Casimir inequalities for the spin-(½, 3/2, ½, ½) Heisenberg ladder with columnar dimerization

Each cell n ∈ ℤ has spins aₙ, bₙ, cₙ and dₙ of lengths ½, 3/2, ½ and ½ (ħ = 1), and

H = Σₙ [4 (aₙ·cₙ + bₙ·dₙ) + 2 (cₙ·aₙ₊₁ + dₙ·bₙ₊₁) + 3 (aₙ·bₙ + cₙ·dₙ)].

Bound the ground-state energy per cell, e, in exact rationals by adding angular momenta.

Bounds and percentage ranges are rounded outwards (lower ends down, upper ends up). The gap and percentages come from the printed bounds.

Averaged over n, let x = ⟨aₙ·cₙ⟩, y = ⟨bₙ·dₙ⟩, z = ⟨cₙ·aₙ₊₁⟩, u = ⟨dₙ·bₙ₊₁⟩, v = ⟨aₙ·bₙ⟩ and w = ⟨cₙ·dₙ⟩, so that e = 4x + 4y + 2z + 2u + 3v + 3w. A block here is two groups of spins, with one coupling inside each and one between them. The pairs in a group of total length A add up to [A(A + 1) − Σs(s + 1)]/2, and groups of lengths A ≥ B have a scalar product in [−B(A + 1), AB]. A block's lowest level is a linear inequality on the means, and a linear program combines these.

Single bonds give x ≥ −3/4, y ≥ −5/4, z ≥ −3/4, u ≥ −5/4, v ≥ −5/4 and w ≥ −3/4, so e ≥ −3 − 5 − 3/2 − 5/2 − 15/4 − 9/4 = −18.

Blocks of three spins:
- c₁·(a₁ + a₂) ≥ −½×(1 + 1), so x + z ≥ −1 (the last optimum had −3/2).
- a₁·(b₁ + c₁) ≥ −½×(2 + 1), so x + v ≥ −3/2 (was −2).
- c₁·(a₁ + d₁) ≥ −½×(1 + 1), so x + w ≥ −1 (was −3/2).
- d₁·(b₁ + b₂) ≥ −½×(3 + 1), so y + u ≥ −2 (was −5/2).
- d₁·(b₁ + c₁) ≥ −½×(2 + 1), so y + w ≥ −3/2 (was −2).
- a₂·(c₁ + b₂) ≥ −½×(2 + 1), so z + v ≥ −3/2 (was −2).
Then e = (x + z) + 2(x + v) + (x + w) + 2(y + u) + 2(y + w) + (z + v) ≥ −1 − 3 − 1 − 4 − 3 − 3/2 = −27/2 = −13.5. An optimal point is x = −1/2, y = −1, z = −1/2, u = −1, v = −1, w = −1/2.

Blocks of four spins:
- a₂·(c₁ + b₂ + c₂) ≥ −½×(5/2 + 1), so x + z + v ≥ −7/4 (was −2).
- c₁·(a₁ + d₁ + a₂) ≥ −½×(3/2 + 1), so x + z + w ≥ −5/4 (was −3/2).
Then e = (x + z + v) + (x + z + w) + 2(x + v) + 2(y + u) + 2(y + w) ≥ −7/4 − 5/4 − 3 − 4 − 3 = −13. An optimal point is x = −3/4, y = −5/4, z = −1/4, u = −3/4, v = −3/4, w = −1/4. Such blocks of five or six gain nothing in x, y, z, u, v and w alone.

All two-group blocks of up to six among seven consecutive spins (ordered a₁, b₁, c₁, d₁, a₂, …), with 24 unknowns, stay at −13.

From above, take products of blocks in which two groups at full length are coupled to their least total spin. The projection theorem gives the moments, and a bond between blocks has their product. Periods of 1 and 2 cells were searched.
- Single spins, repeated every cell: point a₁, d₁ up and b₁, c₁ down. Then x = −1/4, y = −3/4, z = −1/4, u = −3/4, v = −3/4 and w = −1/4, so e ≤ −9.
- Pairs, repeated every cell: couple b₁ with d₁ to total spin 1, pointing down, so that ⟨b₁·d₁⟩ = −5/4, ⟨bᶻ₁⟩ = −5/4 and ⟨dᶻ₁⟩ = 1/4; point a₁ up and c₁ down. Then x = −1/4, y = −5/4, z = −1/4, u = −5/16, v = −5/8 and w = −1/8, so e ≤ −75/8 = −9.375.
- Up to five spins, repeated every cell: couple b₁ + c₁ (spin 2) with a₁ + d₁ (spin 1) to total spin 1, pointing up, so that, for example, ⟨a₁·b₁⟩ = −9/8, ⟨a₁·c₁⟩ = −3/8, ⟨bᶻ₁⟩ = 9/8, ⟨cᶻ₁⟩ = 3/8 and ⟨aᶻ₁⟩ = −1/4. Then x = −3/8, y = −9/8, z = −3/32, u = −9/32, v = −9/8 and w = −3/8, so e ≤ −45/4 = −11.25.

Numerically, locally translation-invariant density matrices on 9 spins certify e ≥ −12.025 (0.9 s for the best cluster tried), and a matrix-product state of bond dimension 32 certifies e ≤ −11.932 (1 s). The gap between the rational bounds −13 and −45/4 is 1.75, about 15% of |e| ≈ 11.932. By the numerical bounds, the rational lower bound's own error is 55 to 62% of that gap.

The matrix-product state has x = −0.411, y = −1.087, z = −0.236, u = −0.719, v = −1.033 and w = −0.310 (uncertified). Its excess over −13 is the sum of each inequality's slack times its multiplier:

inequality | slack | multiplier | product
x + z + v ≥ −7/4 | 0.070 | 1 | 0.070
x + z + w ≥ −5/4 | 0.293 | 1 | 0.293
x + v ≥ −3/2 | 0.056 | 2 | 0.112
y + u ≥ −2 | 0.194 | 2 | 0.388
y + w ≥ −3/2 | 0.103 | 2 | 0.206

These products, from the rounded means, add up to 1.069.

With coupling J on the v and w bonds, e = 4x + 4y + 2z + 2u + Jv + Jw. Other blocks then matter too:
- d₁·(b₁ + c₁ + b₂) ≥ −½×(7/2 + 1), so y + u + w ≥ −9/4.

J | optimal x, y, z, u, v, w | e ≥
0 to 4 | −3/4, −5/4, −1/4, −3/4, −3/4, −1/4 | −10 − J
4 to 16 | −1/4, −3/4, −1/4, −3/4, −5/4, −3/4 | −6 − 2J